Ground state of a quantum graph with four independent loops and seven Dirichlet ends

The wires are AB, AC, BC, BD, BE, DH, EF, EG, FH, FK, GI, IJ, IL, JK, KL, AO, CO, DO, GO, HO, JO, LO of length 1. On each, the Hamiltonian is −d²/dx². At an end marked O, ψ = 0. At the vertices A to L, ψ is continuous and its outgoing slopes add up to zero. Bound the lowest level λ₁.

Bounds are rounded outwards (lower ones down, upper ones up), and the tabulated energies are rounded up. Gaps come from the printed bounds.

The total length is 22, and every point has two routes to O that share no wire, so rearrangement onto an interval gives λ₁ ≥ π²/484 ≥ 0.0203.

The torsion function w solves −w″ = 1. Its vertex values, named after the vertices, obey Σ(own − neighbour's)/ℓ = Σℓ/2, summed over a vertex's wires, of lengths ℓ:

6A − 2B − 2C = 3
−A + 4B − C − D − E = 2
−2A − 2B + 6C = 3
−2B + 6D − 2H = 3
−2B + 6E − 2F − 2G = 3
−2E + 6F − 2H − 2K = 3
−2E + 6G − 2I = 3
−2D − 2F + 6H = 3
−2G + 6I − 2J − 2L = 3
−2I + 6J − 2K = 3
−2F − 2J + 6K − 2L = 3
−2I − 2K + 6L = 3

So (A, B, C, D, E, F, G, H, I, J, K, L) = (277, 380, 277, 286, 448, 452, 338, 304, 392, 332, 430, 332)/116.

wire | ℓ | w, with x from the first end | maximum | ∫w | ∫w²
AB | 1 | 277/116 + 161x/116 − x²/2 | 95/29 at B | 2.9152 | 8.566
AC | 1 | 277/116 + x/2 − x²/2 | 2.513 at x = 1/2 | 2.4713 | 6.109
BC | 1 | 95/29 − 45x/116 − x²/2 | 95/29 at B | 2.9152 | 8.566
BD | 1 | 95/29 − 9x/29 − x²/2 | 95/29 at B | 2.9540 | 8.782
BE | 1 | 95/29 + 63x/58 − x²/2 | 112/29 at E | 3.6523 | 13.369
DH | 1 | 143/58 + 19x/29 − x²/2 | 2.680 at x = 19/29 | 2.6264 | 6.902
EF | 1 | 112/29 + 31x/58 − x²/2 | 4.005 at x = 31/58 | 3.9626 | 15.704
EG | 1 | 112/29 − 13x/29 − x²/2 | 112/29 at E | 3.4713 | 12.126
FH | 1 | 113/29 − 45x/58 − x²/2 | 113/29 at F | 3.3420 | 11.306
FK | 1 | 113/29 + 9x/29 − x²/2 | 3.945 at x = 9/29 | 3.8851 | 15.098
GI | 1 | 169/58 + 28x/29 − x²/2 | 3.380 at x = 28/29 | 3.2299 | 10.452
IJ | 1 | 98/29 − x/58 − x²/2 | 98/29 at I | 3.2040 | 10.289
IL | 1 | 98/29 − x/58 − x²/2 | 98/29 at I | 3.2040 | 10.289
JK | 1 | 83/29 + 39x/29 − x²/2 | 3.707 at K | 3.3678 | 11.403
KL | 1 | 215/58 − 10x/29 − x²/2 | 3.707 at K | 3.3678 | 11.403
AO | 1 | 277/116 − 219x/116 − x²/2 | 2.388 at A | 1.2773 | 2.108
CO | 1 | 277/116 − 219x/116 − x²/2 | 2.388 at C | 1.2773 | 2.108
DO | 1 | 143/58 − 57x/29 − x²/2 | 2.466 at D | 1.3161 | 2.240
GO | 1 | 169/58 − 70x/29 − x²/2 | 2.914 at G | 1.5402 | 3.081
HO | 1 | 76/29 − 123x/58 − x²/2 | 76/29 at H | 1.3937 | 2.516
JO | 1 | 83/29 − 137x/58 − x²/2 | 83/29 at J | 1.5144 | 2.977
LO | 1 | 83/29 − 137x/58 − x²/2 | 83/29 at L | 1.5144 | 2.977

For a positive function, the least value of −w″/w is a lower bound (Barta), so λ₁ ≥ 1/max w ≥ 0.2496. As a trial state, w gives λ₁ ≤ ∫w/∫w² ≈ 58.402/178.37, at most 0.3275.

Grounding one more vertex (ψ = 0 there) gives a lowest level of at most λ₂. The new torsion function peaks at 3.650 for A, 3.175 for B, 3.650 for C, 3.400 for D, 2.568 for E, 2.410 for F, 77/25 for G, 3.073 for H, 3.128 for I, 3.292 for J, 2.928 for K and 3.292 for L. With F grounded it has A = 13689/7100, B = 4182/1775, C = 13689/7100, D = 5799/3550, E = 3434/1775, G = 1383/710, H = 1854/1775, I = 4276/1775, J = 3354/1775, K = 6247/3550, L = 3354/1775 and peaks on GI, so Barta gives λ₂ ≥ 0.414.

The energy of w is 58.402/178.37 ≈ 0.32742, and its variance is 22/178.37 − 0.32742² ≈ 0.016135. Temple's bound is 0.32742 − 0.016135/(0.414 − 0.32742), so λ₁ ≥ 0.1410, no better than Barta's 0.2496. Each further step solves −v″ = w and replaces w by v. The table gives its energy and variance, and Temple's bound both with λ₂ ≥ 0.414 and with λ₂ ≥ 0.639, which an exact count of levels proves.

step | upper | variance | lower, with 0.414 | with 0.639 | smaller gap/upper | time so far
1 | 0.32742 | 0.016135 | 0.1410 | 0.2756 | 16% | <1 ms
2 | 0.323122 | 0.000254 | 0.32032 | 0.32231 | 0.25% | 3 ms
3 | 0.32273 | 3.8×10⁻⁵ | 0.32231 | 0.32260 | 0.040% | 6 ms
4 | 0.322646 | 8.6×10⁻⁶ | 0.322551 | 0.322618 | 0.0087% | 9 ms